Mean-field theory and entanglement in the transverse-field Ising model on a star with five arms

Each site has a spin ½ with Pauli matrices X, Y, Z, and a string is a product of these. Is the lowest energy of a product of single-site states also a lower bound on the lowest eigenvalue E₀?
  (a) H = Z₁Z₂ + Z₁Z₃ + Z₁Z₄ + Z₁Z₅ + Z₁Z₆ − 2X₁ − 3X₂ − 3X₃ − 3X₄ − 3X₅ − 3X₆
  (b) H = −2Z₁Z₂ − 2Z₁Z₃ − 2Z₁Z₄ − 2Z₁Z₅ − 2Z₁Z₆ − 5X₁ − 5X₂ − 5X₃ − 5X₄ − 5X₅ − 5X₆

Bounds are rounded outwards (lower ones down, upper ones up). Percentages come from the rounded numbers as printed.

(a) Such a product, with Bloch vectors (xᵢ, yᵢ, zᵢ), has the energy E = z₁z₂ + z₁z₃ + z₁z₄ + z₁z₅ + z₁z₆ − 2x₁ − 3x₂ − 3x₃ − 3x₄ − 3x₅ − 3x₆. Each vector has length at most 1, so with one Lagrange multiplier for each site,
  L = 2(x₁² + z₁²) + 3(x₂² + z₂²) + 3(x₃² + z₃²) + 3(x₄² + z₄²) + 3(x₅² + z₅²) + 3(x₆² + z₆²) ≤ 17,
and completing the squares gives
  2E + L + 17 = 2(x₁ − 1)² + 3(x₂ − 1)² + 3(x₃ − 1)² + 3(x₄ − 1)² + 3(x₅ − 1)² + 3(x₆ − 1)² + (1/3)(z₁ + 3z₂)² + (1/3)(z₁ + 3z₃)² + (1/3)(z₁ + 3z₄)² + (1/3)(z₁ + 3z₅)² + (1/6)(2z₁ + 3z₆)² + (3/2)z₆².
So every product of single-site states, and every mixture of them, has E ≥ −(17 + 17)/2 = −17.

Now allow entanglement, and take these blocks side by side (unnormalized, with Z = 1 on ↑):
  4|↑↑↑⟩ + 5|↑↑↓⟩ + 5|↑↓↑⟩ + 6|↑↓↓⟩ + 6|↓↑↑⟩ + 5|↓↑↓⟩ + 5|↓↓↑⟩ + 4|↓↓↓⟩ on sites 1, 3 and 4, with ⟨X₁⟩ = 49/51, ⟨Z₁⟩ = 0, ⟨X₃⟩ = ⟨X₄⟩ = 50/51, ⟨Z₁Z₃⟩ = ⟨Z₁Z₄⟩ = −10/51
  |↑⟩ + |↓⟩ on site 2, with ⟨X₂⟩ = 1, ⟨Z₂⟩ = 0
  |↑⟩ + |↓⟩ on site 5, with ⟨X₅⟩ = 1, ⟨Z₅⟩ = 0
  |↑⟩ + |↓⟩ on site 6, with ⟨X₆⟩ = 1, ⟨Z₆⟩ = 0
A term's mean is the product of its parts' means in the blocks. This gives ⟨H⟩ = −10/51 − 10/51 − 2·(49/51) − 3 − 3·(50/51) − 3·(50/51) − 3 − 3 = −877/51 ≤ −17.1960. That is 1.2% deeper than the bound on products. So mean-field theory gives no lower bound, and every ground state is entangled.

On any set of mutually anticommuting strings P, Σ⟨P⟩² ≤ 1, because the operator Σ⟨P⟩P has the mean Σ⟨P⟩² and squares to that same number. These inequalities can be added with weights. The weighted sets
  1 × {Z₁Z₂, X₁}
  7 × {Z₁Z₂, X₂}
  1 × {Z₁Z₃, X₁}
  7 × {Z₁Z₃, X₃}
  1 × {Z₁Z₄, X₁}
  7 × {Z₁Z₄, X₄}
  1 × {Z₁Z₅, X₁}
  7 × {Z₁Z₅, X₅}
  1 × {Z₁Z₆, X₁}
  7 × {Z₁Z₆, X₆}
add up to 8⟨Z₁Z₂⟩² + 8⟨Z₁Z₃⟩² + 8⟨Z₁Z₄⟩² + 8⟨Z₁Z₅⟩² + 8⟨Z₁Z₆⟩² + 5⟨X₁⟩² + 7⟨X₂⟩² + 7⟨X₃⟩² + 7⟨X₄⟩² + 7⟨X₅⟩² + 7⟨X₆⟩² ≤ 40. By Cauchy–Schwarz, with each squared coupling divided by its coefficient in that sum,
  ⟨H⟩² ≤ 40·(1/8 + 1/8 + 1/8 + 1/8 + 1/8 + 4/5 + 9/7 + 9/7 + 9/7 + 9/7 + 9/7) = 2199/7,
so all states have ⟨H⟩ ≥ −17.7241.

Hence −17.7241 ≤ E₀ ≤ −17.1960, a gap of 3.1% of the trial energy's depth below the spectrum's mean (at 0). Numerically (uncertified) E₀ ≈ −17.5078, so the upper bound has 59% of the slack.

(b) Here E = −2z₁z₂ − 2z₁z₃ − 2z₁z₄ − 2z₁z₅ − 2z₁z₆ − 5x₁ − 5x₂ − 5x₃ − 5x₄ − 5x₅ − 5x₆. With
  L = 5(x₁² + z₁²) + 5(x₂² + z₂²) + 5(x₃² + z₃²) + 5(x₄² + z₄²) + 5(x₅² + z₅²) + 5(x₆² + z₆²) ≤ 30,
we have
  2E + L + 30 = 5(x₁ − 1)² + 5(x₂ − 1)² + 5(x₃ − 1)² + 5(x₄ − 1)² + 5(x₅ − 1)² + 5(x₆ − 1)² + (1/5)(−2z₁ + 5z₂)² + (1/5)(−2z₁ + 5z₃)² + (1/5)(−2z₁ + 5z₄)² + (1/5)(−2z₁ + 5z₅)² + (1/5)(−2z₁ + 5z₆)² + z₁².
So every product of single-site states has E ≥ −(30 + 30)/2 = −30.

Now allow entanglement, and take these blocks side by side:
  6|↑↑↑⟩ + 5|↑↑↓⟩ + 5|↑↓↑⟩ + 4|↑↓↓⟩ + 4|↓↑↑⟩ + 5|↓↑↓⟩ + 5|↓↓↑⟩ + 6|↓↓↓⟩ on sites 1, 5 and 6, with ⟨X₁⟩ = 49/51, ⟨Z₁⟩ = 0, ⟨X₅⟩ = ⟨X₆⟩ = 50/51, ⟨Z₁Z₅⟩ = ⟨Z₁Z₆⟩ = 10/51
  |↑⟩ + |↓⟩ on site 2, with ⟨X₂⟩ = 1, ⟨Z₂⟩ = 0
  |↑⟩ + |↓⟩ on site 3, with ⟨X₃⟩ = 1, ⟨Z₃⟩ = 0
  |↑⟩ + |↓⟩ on site 4, with ⟨X₄⟩ = 1, ⟨Z₄⟩ = 0
This gives ⟨H⟩ = −2·(10/51) − 2·(10/51) − 5·(49/51) − 5 − 5 − 5 − 5·(50/51) − 5·(50/51) = −1550/51 ≤ −30.3921. That is 1.3% deeper than the bound on products, so the ground state is entangled.

The weighted sets
  1 × {Z₁Z₂, X₁}
  5 × {Z₁Z₂, X₂}
  1 × {Z₁Z₃, X₁}
  5 × {Z₁Z₃, X₃}
  1 × {Z₁Z₄, X₁}
  5 × {Z₁Z₄, X₄}
  1 × {Z₁Z₅, X₁}
  5 × {Z₁Z₅, X₅}
  1 × {Z₁Z₆, X₁}
  5 × {Z₁Z₆, X₆}
add up to 6⟨Z₁Z₂⟩² + 6⟨Z₁Z₃⟩² + 6⟨Z₁Z₄⟩² + 6⟨Z₁Z₅⟩² + 6⟨Z₁Z₆⟩² + 5⟨X₁⟩² + 5⟨X₂⟩² + 5⟨X₃⟩² + 5⟨X₄⟩² + 5⟨X₅⟩² + 5⟨X₆⟩² ≤ 30. By Cauchy–Schwarz,
  ⟨H⟩² ≤ 30·(4/6 + 4/6 + 4/6 + 4/6 + 4/6 + 25/5 + 25/5 + 25/5 + 25/5 + 25/5 + 25/5) = 1000,
so all states have ⟨H⟩ ≥ −10√10 ≥ −31.6228.

Hence −31.6228 ≤ E₀ ≤ −30.3921, a gap of 4.0% of the trial energy's depth below the spectrum's mean (at 0). Numerically E₀ ≈ −31.0288, so the upper bound has 52% of the slack.